E⊗e Jahn–Teller model with spin–orbit splitting: bounds on ⟨σz⟩

A doublet (σz = ±1, σ₊ = σ₋† = |↑⟩⟨↓|) couples to the two circular components a and b of an untruncated vibration. In units of a's quantum,
H = a†a + b†b + 0.1σz + 0.8(aσ₊ + a†σ₋) + 0.8(b†σ₊ + bσ₋).
Enclose ⟨σz⟩ in the lowest of the states that H connects to |0,0,↓⟩ (no quanta in a, none in b).

Bounds are rounded outwards (lower ones down, upper ones up), and pivots are rounded down. Widths come from the printed numbers.

aσ₊ annihilates |0,0,↓⟩, and b†σ₊ and a†σ₋ alternately generate |0,0,↓⟩, |0,1,↑⟩, |1,1,↓⟩, |1,2,↑⟩, |2,2,↓⟩, …. In this chain d(n) = ⟨n|H|n⟩ and β(n) = ⟨n−1|H|n⟩², counting sites from 0.
|j,j,↓⟩: d(2j) = j + j − 0.1 = 2j − 0.1, β(2j) = 0.64j.
|j,j+1,↑⟩: d(2j+1) = j + (j+1) + 0.1 = 2j + 1.1, β(2j+1) = 0.64(j+1).
Thus d = −0.1, 1.1, 1.9, 3.1, 3.9, 5.1, 5.9, 7.1, … and β = 0, 0.64, 0.64, 1.28, 1.28, 1.92, 1.92, 2.56, ….

The lowest state is a trial state for H + εσz, whose lowest level therefore obeys E(ε) ≤ E(0) + ε⟨σz⟩. So E(0) is needed from above, and E(±ε) from below. The state ψ = (200, −117, 45, −15, 4) has Σψ² = 55955 and Σdψ² = −4000 + 15057.9 + 3847.5 + 697.5 + 62.4 = 15665.3, and the links subtract 2(23400√0.64 + 5265√0.64 + 675√1.28 + 60√1.28) ≥ 47527.1, so ⟨H⟩ ≤ (15665.3 − 47527.1)/55955 ≤ −0.5694. Its own value of σz, (−40000 + 13689 − 2025 + 225 − 16)/55955 ≈ −0.503, is no bound.

For ε = 0.05, d(2j) = 2j − 0.15 and d(2j+1) = 2j + 1.15. For any weight q > 0, a link can lower the energy by at most qψ(n)² + (β/q)ψ(n−1)², by a completed square. So H ≥ diag R, with R(n) = d(n) − q(n) − β(n+1)/q(n+1) and q(0) = 0. The weights q(2j) = 1.6j and q(2j+1) = 1.6(j+1) give
R(2j) = 2j − 0.15 − 1.6j − 0.4 = 0.4j − 0.55,
R(2j+1) = 2j + 1.15 − 1.6(j+1) − 0.4 = 0.4j − 0.85.
Beyond site 4, R(n) ≥ R(5) = −0.05 ≥ x = −0.5956, so there the pivots of H − x, eliminated inwards by p(n) = d(n) − x − β(n+1)/p(n+1), are at least q(n). From q(5) = 4.8, rounding down:
p(4): 4.4456 − 1.92/4.8 → 4.0456
p(3): 3.7456 − 1.28/4.0456 → 3.4292
p(2): 2.4456 − 1.28/3.4292 → 2.0723
p(1): 1.7456 − 0.64/2.0723 → 1.4367
p(0): 0.4456 − 0.64/1.4367 → 0.0001
All are positive, so E(0.05) ≥ −0.5956.

For ε = −0.05, d(2j) = 2j − 0.05 and d(2j+1) = 2j + 1.05. The same q gives R(2j) = 0.4j − 0.45 and R(2j+1) = 0.4j − 0.95. Beyond site 4, R(n) ≥ R(5) = −0.15 ≥ x = −0.5457, and from q(5) = 4.8:
p(4): 4.4957 − 1.92/4.8 → 4.0957
p(3): 3.5957 − 1.28/4.0957 → 3.2831
p(2): 2.4957 − 1.28/3.2831 → 2.1058
p(1): 1.5957 − 0.64/2.1058 → 1.2917
p(0): 0.4957 − 0.64/1.2917 → 0.0002
So E(−0.05) ≥ −0.5457.

Hence ⟨σz⟩ ≥ (−0.5956 + 0.5694)/0.05 = −0.524 and ⟨σz⟩ ≤ (−0.5694 + 0.5457)/0.05 = −0.474. With more digits in the energies:
last site kept | ε | lower | upper | width/range of σz
2 | ±0.1 | −0.67 | 0.43 | 0.55
2 | ±0.01 | −1.74 | 0.73 | 1.2
2 | ±0.001 | −12.8 | 11.8 | 12
4 | ±0.1 | −0.538 | −0.458 | 0.040
4 | ±0.01 | −0.516 | −0.484 | 0.016
4 | ±0.001 | −0.62 | −0.38 | 0.12
8 | ±0.1 | −0.537 | −0.459 | 0.039
8 | ±0.01 | −0.5040 | −0.4962 | 0.0039
8 | ±0.001 | −0.50049 | −0.49971 | 3.9e-4

The curvature −E″(0) ≈ 0.77 adds about 0.77|ε| to the width at small ε, while errors in the energies are divided by |ε|. From the row with last site 8 and ε = ±0.001, −0.50049 ≤ ⟨σz⟩ ≤ −0.49971.